A correlation in the Ising antiferromagnet in a field on the square lattice with two types of bond

The infinite square lattice has sites A, B, C and D in each cell (x,y). With a bare letter meaning cell 0, the bonds of type 1 are the translates of A–B, A–C, B–D and C–D; those of type 2 are the translates of A–B(−1,0), A–C(0,−1), B–D(0,−1) and C–D(−1,0). Each site has a spin + or −, and δᵢⱼ is 1 for equal spins and 0 otherwise, while uᵢ is 1 for + and 0 for −. The Boltzmann weight has a factor (2/3)^δᵢⱼ for each bond of type 1, (3/5)^δᵢⱼ for each bond of type 2 and (5/2)^uᵢ for each site. Up to a shift of the energy's zero, that is H = −ΣJσᵢσⱼ − hΣσᵢ with βJ₁ = −0.203, βJ₂ = −0.255 and βh = 0.458. Bound ⟨δᵢⱼ⟩ on sites B and C, averaged over the lattice's symmetries, in any periodic Gibbs state.

Bounds are rounded outwards (lower ones down, upper ones up), and the gaps between them come from the printed numbers.

Averaging over lattice symmetries keeps a state Gibbs. In a Gibbs state any finite set of free sites has Boltzmann probabilities given its boundary (the Dobrushin–Lanford–Ruelle equations), but the boundary's distribution is unknown. So any quantity's average lies between its least and greatest conditional mean, and terms that average to zero by symmetry may be added to it first. The tables give these conditional means, with one boundary state for each distinct row of means, and in each ⟨X⟩ is the wanted average.

Let site 0 = A be free, with the boundary 1 = B, 2 = C, 3 = B(−1,0), 4 = C(0,−1). Take X = δ₁₂.
boundary | odds +:− | X
++++ | 2:5 | 1
+−++ | 9:10 | 0
X is least at +−++, so ⟨X⟩ ≥ 0. X is greatest at ++++, so ⟨X⟩ ≤ 1.

Let sites 0 = A and 1 = B be free, with the boundary 2 = C, 3 = B(−1,0), 4 = C(0,−1), 5 = D, 6 = A(1,0), 7 = D(0,−1). Take X = (δ₀₅ + δ₁₂)/2, Y = (u₀ + u₁)/2, V = (u₂ + u₃ + u₄ + u₅ + u₆ + u₇)/6 and W = (u₂ + u₅)/2. By symmetry ⟨Y⟩ = ⟨V⟩ and ⟨Y⟩ = ⟨W⟩.
boundary | odds ++:+−:−+:−− | X | Y | V | W | X + (1/3)(Y − V) − (1/7)(Y − W) | X − (1/4)(Y − V) − (1/3)(Y − W)
++++++ | 18:45:45:50 | 63/158 | 63/158 | 1 | 1 | 0.284 | 0.749
+++++− | 10:9:25:10 | 1/2 | 1/2 | 5/6 | 1 | 0.460 | 0.750
++++−− | 250:81:625:90 | 0.5765 | 0.5765 | 2/3 | 1 | 0.607 | 0.740
+++−++ | 162:180:405:200 | 586/947 | 0.480 | 5/6 | 1/2 | 0.504 | 0.714
+++−+− | 90:36:225:40 | 290/391 | 441/782 | 2/3 | 1/2 | 0.698 | 0.746
+++−−− | 250:36:625:40 | 770/951 | 387/634 | 1/2 | 1/2 | 0.831 | 0.745
++−++− | 50:45:45:18 | 95/158 | 95/158 | 2/3 | 1 | 0.636 | 1423/1896
++−+−− | 1250:405:1125:162 | 0.685 | 0.685 | 1/2 | 1 | 0.792 | 0.744
++−−++ | 90:100:81:40 | 146/311 | 361/622 | 2/3 | 1/2 | 0.429 | 0.464
++−−+− | 50:20:45:8 | 74/123 | 55/82 | 1/2 | 1/2 | 0.634 | 0.502
++−−−− | 1250:180:1125:72 | 0.6799 | 0.7242 | 1/3 | 1/2 | 0.778 | 0.507
+−−+−− | 31250:10125:10125:1458 | 0.781 | 0.781 | 1/3 | 1 | 0.962 | 0.742
+−−−++ | 2250:2500:729:360 | 0.348 | 0.662 | 1/2 | 1/2 | 0.379 | 0.254
+−−−+− | 1250:500:405:72 | 0.479 | 0.764 | 1/3 | 1/2 | 0.585 | 0.283
+−−−−− | 31250:4500:10125:648 | 0.560 | 0.829 | 1/6 | 1/2 | 0.734 | 0.285
−++−++ | 729:810:810:400 | 0.4402 | 0.5598 | 2/3 | 0 | 0.325 | 0.280
−++−+− | 405:162:450:80 | 0.352 | 0.648 | 1/2 | 0 | 0.309 | 0.099
−++−−− | 1125:162:1250:80 | 0.300344 | 0.699656 | 1/3 | 0 | 0.323 | −0.024
−+−−+− | 225:90:90:16 | 106/421 | 315/421 | 1/3 | 0 | 1073/3789 | −0.101
−+−−−− | 625:90:250:16 | 62/327 | 265/327 | 1/6 | 0 | 0.288 | −0.241
−−−−−− | 15625:2250:2250:144 | 0.1181 | 0.8819 | 0 | 0 | 0.286 | −0.396
X + (1/3)(Y − V) − (1/7)(Y − W) is least at −+−−+−, so ⟨X⟩ ≥ 1073/3789. X − (1/4)(Y − V) − (1/3)(Y − W) is greatest at ++−++−, so ⟨X⟩ ≤ 1423/1896.

Using every such identity gives a linear program for the boundary states' probabilities. Each row below adds one set of free sites, which replaces any that it contains. Gaps are relative to |⟨δᵢⱼ⟩ − 1/2|, the distance from random states, which is 0.0610 at the last row's midpoint.
region added | unknowns | ⟨δᵢⱼ⟩ ≥ | ⟨δᵢⱼ⟩ ≤ | gap | time
each single site | 10 | 0.195 | 1.000 | 1320% | <0.01 s
B(−1,0), A | 36 | 0.213 | 1.000 | 1290% | 0.01 s
A, B | 72 | 0.428 | 0.689 | 428% | 0.02 s
A, B, C | 108 | 0.507 | 0.631 | 203% | 0.03 s
C(0,−1), B(−1,0), A | 144 | 0.510 | 0.624 | 187% | 0.04 s
A, B, C, D | 115 | 0.511 | 0.624 | 185% | 0.03 s
D(0,−1), A, B, D, A(1,0) | 187 | 0.519 | 0.624 | 172% | 0.07 s
D(−1,0), A, B, C, D, A(0,1) | 272 | 0.539 | 0.583 | 72% | 0.2 s
D(−1,0), A, B, C, D, B(−1,1), A(0,1) | 528 | 0.546 | 0.574 | 46% | 1 s
D(0,−1), D(−1,0), A, B, C, D, A(1,0), A(0,1) | 816 | 0.550 | 0.572 | 36% | 5 s

In row 7, the range is [0.464, 0.694] from one region and its own symmetries alone, [0.480, 0.641] with identities between single sites and [0.517, 0.624] with those between pairs. The largest shifts, in total variation, that each neighbour alone can cause in a site's distribution sum to as much as 2×450/2299 + 2×32/133 ≈ 0.873, so Dobrushin's criterion proves the Gibbs state unique. With the weight (2/3)^(δᵢⱼ) changed to w^(δᵢⱼ), row 7 gives [0.672, 0.834] at w = 1/3, [0.569, 0.706] at w = 1/2, [0.506, 0.593] at w = 4/5 and [0.505, 0.585] at w = 7/8.